17 free fermions in a dodecomino

· A B C · ·
· D E F · ·
G H I J K L

A to L are unit squares. Spinless fermions fill the lowest 17 levels λₙ of the continuum −∇² in their union, which has hard walls. Bound each level and the total energy. Which level is sin πx sin πy?

Bounds are rounded outwards (lower ones down, upper ones up). Gaps and percentages come from the printed bounds.

With area 12, the Li–Yau bound on the sum is 2π×17²/12 ≥ 151.3. Cutting the region into rectangles, and freeing each side that isn't entirely wall, lowers every level. A rectangle's levels are π² times the sum of (half-waves/length)² along x and y:

piece | size | hard on | levels/π²
ABCDEF | 3×2 | left, right, top | (1/3)² + (1/4)² = 25/144; (2/3)² + (1/4)² = 73/144; (1/3)² + (3/4)² = 97/144; (2/3)² + (3/4)² = 145/144; 1 + (1/4)² = 17/16; 1 + (3/4)² = 25/16; (1/3)² + (5/4)² = 241/144; (4/3)² + (1/4)² = 265/144; (2/3)² + (5/4)² = 289/144; too high: (4/3)² + (3/4)² = 337/144
GHIJ | 4×1 | left, bottom | (1/8)² + (1/2)² = 17/64; (3/8)² + (1/2)² = 25/64; (5/8)² + (1/2)² = 41/64; (7/8)² + (1/2)² = 65/64; (9/8)² + (1/2)² = 97/64; (11/8)² + (1/2)² = 137/64; too high: (1/8)² + (3/2)² = 145/64
KL | 2×1 | right, bottom, top | (1/4)² + 1 = 17/16; (3/4)² + 1 = 25/16; too high: (5/4)² + 1 = 41/16

Hard partitions raise every level:

piece | size | levels/π²
ABCDEFHIJ | 3×3 | (1/3)² + (1/3)² = 2/9; (1/3)² + (2/3)² = 5/9; (2/3)² + (1/3)² = 5/9; (2/3)² + (2/3)² = 8/9; (1/3)² + 1 = 10/9; 1 + (1/3)² = 10/9; (2/3)² + 1 = 13/9; 1 + (2/3)² = 13/9; (1/3)² + (4/3)² = 17/9; (4/3)² + (1/3)² = 17/9; 1 + 1 = 2; (2/3)² + (4/3)² = 20/9; (4/3)² + (2/3)² = 20/9; 1 + (4/3)² = 25/9; (4/3)² + 1 = 25/9; too high: (1/3)² + (5/3)² = 26/9
G | 1×1 | 1 + 1 = 2; too high: 1 + 2² = 5
KL | 2×1 | (1/2)² + 1 = 5/4; 1 + 1 = 2; too high: (3/2)² + 1 = 13/4

Crouzeix–Raviart levels μₙ on triangles of diameter at most h give 1/λₙ ≤ 1/μₙ + (0.1893h)² (Liu). This proves λ₂₄ ≥ 32.3, which lets the Lehmann–Goerisch method turn 23 piecewise polynomial Ritz functions into lower bounds. Level by level, there are four lower bounds and two upper ones:

n | ≥ cut | ≥ enclosing 6×3 box | ≥ Liu | ≥ Lehmann | ≤ Ritz | ≤ partitioned
1 | 1.71 | 1.37 | 2.14 | 2.1498 | 2.1499 | 2.20
2 | 2.62 | 2.19 | 5.21 | 5.2545 | 5.2546 | 5.49
3 | 3.85 | 3.56 | 5.32 | 5.3524 | 5.3525 | 5.49
4 | 5.00 | 4.66 | 8.06 | 8.1512 | 8.1513 | 8.78
5 | 6.32 | 5.48 | 9.57 | 9.6999 | 9.7000 | 10.97
6 | 6.64 | 5.48 | 10.85 | 10.9542 | 10.9543 | 10.97
7 | 9.93 | 6.85 | 11.38 | 11.4991 | 11.4993 | 12.34
8 | 10.02 | 7.95 | 12.39 | 12.5539 | 12.5541 | 14.26
9 | 10.48 | 8.77 | 13.29 | 13.4742 | 13.4744 | 14.26
10 | 10.48 | 10.14 | 15.09 | 15.3298 | 15.3300 | 18.65
11 | 14.95 | 10.96 | 16.18 | 16.4420 | 16.4422 | 18.65
12 | 15.42 | 10.96 | 18.38 | 18.6407 | 18.6416 | 19.74
13 | 15.42 | 11.24 | 18.47 | 18.7629 | 18.7634 | 19.74
14 | 16.51 | 12.33 | 19.35 | 19.7391 | 19.7393 | 19.74
15 | 18.16 | 14.25 | 20.73 | 21.1496 | 21.1504 | 21.94
16 | 19.80 | 14.25 | 21.37 | 21.7926 | 21.7939 | 21.94
17 | 21.12 | 14.53 | 24.15 | 24.7246 | 24.7267 | 27.42

Below, bracketing sums the cut and partitioned columns, and the finer Liu row and the last row sum theirs. The other rows are separate runs. Rows with a polynomial degree use Lehmann–Goerisch and Ritz, on meshes that are plain or graded towards the re-entrant corners. Liu's totals are compared with the last upper bound.

method | size | total ≥ | total ≤ | gap/upper | time
bracketing | 3 and 3 pieces | 188 | 253 | 26% | –
Liu, h = 0.50 | 270 edges | 188.8 | – | 20% | 30 ms
Liu, h = 0.13 | 4536 edges | 231.9 | – | 1.6% | 0.4 s
degree 2 | 79 functions | no bound, as Ritz value 23 is 38.96 | 257.4 | – | 5 ms
degree 3 | 190 functions | no bound, as Ritz value 23 is 32.33 | 237.2 | – | 9 ms
degree 3, graded | 394 functions | 212 | 237 | 11% | 40 ms
degree 5, graded | 1716 functions | 235.6705 | 235.6779 | 0.0031% | 0.1 s

The function sin πx sin πy vanishes on every grid line, so 2π² = 19.739… is an exact level. Only the enclosure of λ₁₄ contains it, so it is that level, and simple. It has 12 nodal domains, where Courant's theorem allows 14.